Choosing moments to bound the energy of m-divinylbenzene in the Hubbard model

The molecule is C₁₀H₁₀, with the SMILES C=Cc1cccc(C=C)c1. Its 10 carbons, numbered in that order, have one π orbital each, and the 10 bonds are 1–2–…–9, 3–10 and 7–10. The Hamiltonian is H = −t Σ hᵢⱼ + U Σ nᵢ↑nᵢ↓, where hᵢⱼ = Σσ (c†ᵢσ cⱼσ + h.c.) hops along a bond. Here t = 1 and U = 2, so energies are in units of t.

E₀ is the lowest energy of this finite lattice model with 10 π electrons. Which of 10 families of constraints raise a lower bound on it most?

Bounds are rounded outwards (lower ones down, upper ones up), and in the table of candidates, shares between 1.5% and 2% are rounded down. Unless stated otherwise, gaps and percentages come from the printed numbers.

The Hückel levels are ±2.222, ±1.618, ±1.240, ±0.726 and ±0.618, so 10 free electrons close a shell below a gap of 1.236, at a total of −12.85. With the interaction, the best determinant found, which breaks spin symmetry with |n↑ − n↓| up to 0.26, gives E₀ ≤ −7.8495, and a Lanczos vector of spin 0 over 63,504 determinants gives E₀ ≤ −8.6333. Their difference, 0.7838, serves as the correlation energy.

A ground state makes the matrix ⟨A†B⟩ positive semidefinite for A, B in any list of operators, and has ⟨A†(Σnᵢ − 10)⟩ = 0, so the least ⟨H⟩ under these conditions is a lower bound. The first list has 1, cᵢσ, nᵢ, nᵢ↑nᵢ↓, cᵢ↑cᵢ↓, the spins Sᵢ and their adjoints. Averaging over spin rotations, particle–hole conjugation and the symmetry (1↔9, 2↔8, 3↔7, 4↔6) leaves 119 unknown moments, and the bound is −12.8473, which up to rounding is no better than dropping the interaction. No state has the optimal moments found. They make atom 2 empty, single and double with probabilities p₀ = 0.000, p₁ = 1.000 and p₂ = 0.000, for which Cauchy–Schwarz limits √(⟨h₁₂⟩² + ⟨h₂₃⟩²) to √(8p₁)(√p₀ + √p₂) = 0.00, yet they have √(1.824² + 0.810²) = 2.00.

At atom 3 the equations of motion are
  [c₃↑, H] = −c₂↑ − c₄↑ − c₁₀↑ + 2n₃↓c₃↑,
  [n₃↓c₃↑, H] = 2n₃↓c₃↑ − (n₃↓c₂↑ − S⁻₃c₂↓ + c†₂↓c₃↑c₃↓) − (n₃↓c₄↑ − S⁻₃c₄↓ + c†₄↓c₃↑c₃↓) − (n₃↓c₁₀↑ − S⁻₃c₁₀↓ + c†₁₀↓c₃↑c₃↓).
They suggest some of these 10 candidates, each taken together with adjoints, spin-rotated images and i ↔ j:
- Hubbard operators: nᵢ↓cᵢ↑ on the 10 atoms
- hops: Σσ c†ᵢσ cⱼσ on the 10 bonds
- spin-flip hops: c†ᵢ↑cⱼ↓ on the 10 bonds
- spin-dressed electrons: Sᶻᵢcⱼ↑ + S⁻ᵢcⱼ↓ on the 10 bonds
- charge-dressed electrons: nᵢcⱼ↑ on the 10 bonds
- pair-dressed holes: c†ⱼ↓cᵢ↑cᵢ↓ on the 10 bonds
- exchange operators: Sᵢ·Sⱼ on the 10 bonds
- assisted hops: Σσ (nᵢ,−σ − ½)c†ᵢσ cⱼσ on the 10 bonds
- distant spin dressings: Sᶻᵢcₖ↑ + S⁻ᵢcₖ↓ on the 12 pairs i, k two bonds apart
- three-site operators: the spin-½ parts of c†cc, one factor per atom, on the 12 connected triples

Each round tries every candidate left. The table gives the share of the remaining gap that it closes, and the best is kept. A row ends when its family is kept. We stop after six rounds. Figures for sets whose bounds aren't printed use unrounded values.

candidate | round 1 | round 2 | round 3 | round 4 | round 5 | round 6
Hubbard operators | 92%
hops | 48% | 0% | 0% | 5% | 10% | 0%
spin-flip hops | 14% | 0% | 5% | 1% | 1% | 1%
spin-dressed electrons | 0% | 58%
charge-dressed electrons | 63% | 24% | 12% | 37% | 36%
pair-dressed holes | 54% | 11% | 7% | 26% | 20% | 41%
exchange operators | 0% | 0% | 0% | 0% | 0% | 0%
assisted hops | 47% | 0% | 0% | 1.6% | 3% | 0%
distant spin dressings | 0% | 28% | 41% | 43%
three-site operators | 0% | 19% | 42%

round | added | moments | largest block | seconds for the kept set | E₀ ≥ | gap/correlation energy
1 | Hubbard operators | 152 | 12 | 0.08 | −8.9684 | 43%
2 | spin-dressed electrons | 272 | 22 | 0.1 | −8.7726 | 18%
3 | three-site operators | 1209 | 58 | 3.2 | −8.7137 | 10%
4 | distant spin dressings | 1726 | 70 | 6.1 | −8.6795 | 5.9%
5 | charge-dressed electrons | 2144 | 80 | 11 | −8.6628 | 3.8%
6 | pair-dressed holes | 2628 | 90 | 18 | −8.6507 | 2.2%

The spin-dressed electrons work together with the Hubbard operators: they raise the bound by under 0.001 in round 1, but by 0.1958 in round 2. Once the Hubbard operators are in, the gain from charge-dressed electrons falls from 2.663 to 0.081. Leaving one family out of the final set multiplies its gap by 3.9 (Hubbard operators), 3.7 (spin-dressed electrons), 2.5 (three-site operators), 1.61 (distant spin dressings), 2.1 (charge-dressed electrons) and 1.70 (pair-dressed holes).

Here are some uncertified moments of the optima found, beside the symmetry-averaged trial state's. Spin correlations are left out where the energy needn't fix them yet.

moment | round 1 | round 2 | round 6 | trial state
⟨n₁↑n₁↓⟩ | 0.120 | 0.134 | 0.142 | 0.144
⟨n₂↑n₂↓⟩ | 0.151 | 0.161 | 0.162 | 0.163
⟨n₃↑n₃↓⟩ | 0.166 | 0.181 | 0.191 | 0.194
⟨n₄↑n₄↓⟩ | 0.144 | 0.163 | 0.176 | 0.180
⟨n₅↑n₅↓⟩ | 0.156 | 0.169 | 0.179 | 0.181
⟨n₁₀↑n₁₀↓⟩ | 0.140 | 0.161 | 0.175 | 0.180
⟨h₁₂⟩ | 1.589 | 1.631 | 1.655 | 1.665
⟨h₂₃⟩ | 0.858 | 0.802 | 0.764 | 0.752
⟨h₃₄⟩ | 1.101 | 1.133 | 1.157 | 1.162
⟨h₃,₁₀⟩ | 1.141 | 1.166 | 1.183 | 1.190
⟨h₄₅⟩ | 1.252 | 1.260 | 1.265 | 1.269
⟨S₁·S₂⟩ | – | −0.458 | −0.457 | −0.460
⟨S₂·S₃⟩ | – | −0.141 | −0.089 | −0.083
⟨S₃·S₄⟩ | – | −0.225 | −0.203 | −0.199
⟨S₃·S₁₀⟩ | – | −0.237 | −0.212 | −0.209
⟨S₄·S₅⟩ | – | −0.270 | −0.247 | −0.243

With the multipliers checked in interval arithmetic, the families kept give −8.6507 ≤ E₀ ≤ −8.6333. For other values of U, here is the bracket with the first list and Hubbard operators, and the share of it that one more family closes.

U | 1 | 4 | 8 | 16
E₀ ≤ | −10.545 | −5.898 | −3.331 | −1.730
E₀ ≥ | −10.645 | −6.686 | −4.272 | −2.382
hops | 0% | 0% | 0% | 0%
spin-flip hops | 0% | 0% | 0% | 0%
spin-dressed electrons | 58% | 55% | 55% | 58%
charge-dressed electrons | 29% | 21% | 20% | 17%
pair-dressed holes | 14% | 8% | 5% | 2%
exchange operators | 0% | 0% | 0% | 0%
assisted hops | 0% | 0% | 0% | 0%
distant spin dressings | 29% | 24% | 19% | 10%
three-site operators | 19% | 17% | 12% | 6%